Closed-walk bounds for the Kitaev model on a partly bond-decorated martini lattice, K = (1, 2)

Spins 1/2, with their three Pauli matrices Γ, sit on the infinite martini lattice with an extra site on each bond of one kind. Its 2D cell has seven sites (A1 to A3, B, C1 to C3), and B(0,−1) is B shifted by (0,−1) cells. Each cell's nine bonds form two symmetry classes:
class 1, K₁ = 1: A1–C1, A1–C2, A2–C1, A2–C3, A3–C2, A3–C3 (making hexagons)
class 2, K₂ = 2: A1–B(0,−1), A2–B, A3–B(−1,0) (original bonds, making three-arm stars)
A site uses a different Γ for each of its bonds in H = Σ K ΓᵢΓⱼ. Bound the ground-state energy per site, e, without assuming a flux sector.

Bounds are rounded outwards (lower ones down, upper ones up), and any percentage after “over” down. Gaps come from the printed bounds.

Kitaev's mapping turns H into free Majorana fermions with conserved bond signs uᵢⱼ = −uⱼᵢ = ±1. For the best signs, e = −⟨|ε|⟩/2, averaged over the eigenvalues ε of Mᵢⱼ = iKuᵢⱼ. Row sums show |ε| ≤ 6. The moments μₙ = ⟨εⁿ⟩ count closed walks, and odd loops cancel against their reverses. Let w₁ be the mean product of iu around these loops, from −1 (π flux) to 1:
w₁: A1–C1–A2–C3–A3–C2, one hexagon a cell
With ΣK² = 6 at A1, 12 at B and 2 at C1,
  μ₂ = 36/7
  μ₄ = 60
  μ₆ = 5736/7 + (12/7)w₁
  μ₈ = 11580 + (288/7)w₁
  μ₁₀ = 1156536/7 + 900w₁

Per cell, M maps the amplitudes of four B and C sites onto only three A sites, so 1/7 of the modes are zero in every sector. Leaving those out makes μ₀ = 6/7. Cauchy–Schwarz gives e ≥ −√(μ₀μ₂)/2 ≥ −1.0498. An even polynomial that touches t = |ε| from above at 3/2 and 4 uses more:
  20880 + 13465t² − 680t⁴ + 16t⁶ − 31944t = (2t − 3)²(t − 4)²(145 + 44t + 4t²) ≥ 0.
Averaging gives 31944⟨|ε|⟩ ≤ 416196/7 + (192/7)w₁, which is at most 59484, at w₁ = 1. So e ≥ −4957/5324 > −0.9311.

For a trial sector, take u = 1 along each bond as listed, but −1 on A3(0,1)–B(−1,1), repeated by (1,0) and (1,−2). Then w₁ = 1, and this sector has μ₄ = 60 and μ₆ = 5748/7. Hölder's inequality gives e ≤ −√(μ₂³/μ₄)/2 ≤ −0.7528, and polynomials under |ε| of degree 8, 12, 16, 20 and 60 give −0.8848, −0.9018, −0.9171, −0.9181 and −0.9191. An uncertified band sum is −0.9192.

Any even polynomial above |ε| on [0, 6] bounds e from below once every loop is given its worst flux. A linear program picks one of each degree, and Sturm's theorem checks it. The last two columns describe the uncertified optimum, and like the gap they use the loop relations.
degree | loop types | e ≥ | with loop relations | relative gap to −0.9191 | touches at t | w₁
2 | 0 | −1.0498 | −1.0498 | 14% | 2.4 | –
4 | 0 | −1.0047 | −1.0047 | 9.3% | 2.2, 6.0 | –
6 | 1 | −0.9275 | −0.9275 | 0.91% | 1.3, 3.7 | 1
8 | 1 | −0.9263 | −0.9263 | 0.78% | 1.3, 3.7, 6.0 | 1
10 | 1 | −0.9217 | −0.9217 | 0.28% | 1.2, 2.5, 3.8 | 1
12 | 2 | −0.9211 | −0.9211 | 0.22% | 1.2, 2.3, 3.8, 6.0 | 1
14 | 3 | −0.9196 | −0.9195 | 0.044% | 1.1, 1.9, 3.6, 3.9 | 1
16 | 5 | −0.9196 | −0.9194 | 0.033% | 1.1, 1.8, 3.6, 3.9 | 1
18 | 6 | −0.9196 | −0.9193 | 0.022% | 1.0, 1.6, 2.0, 3.6, 3.9 | 1
20 | 8 | −0.9195 | −0.9193 | 0.022% | 1.0, 1.6, 2.0, 3.6, 3.9 | 1
The 43 loop relations at degree 20 are the linear inequalities that follow when two loops' signs fix that of a third.

The best lower bound is the table's entry for degree 18 with loop relations, from a separate polynomial that isn't printed. So −0.9193 ≤ e ≤ −0.9191. At degree 20 with the loop relations, w₁ ≤ 0.95 would force e ≥ −0.9190, so over 97% of those hexagons have zero flux.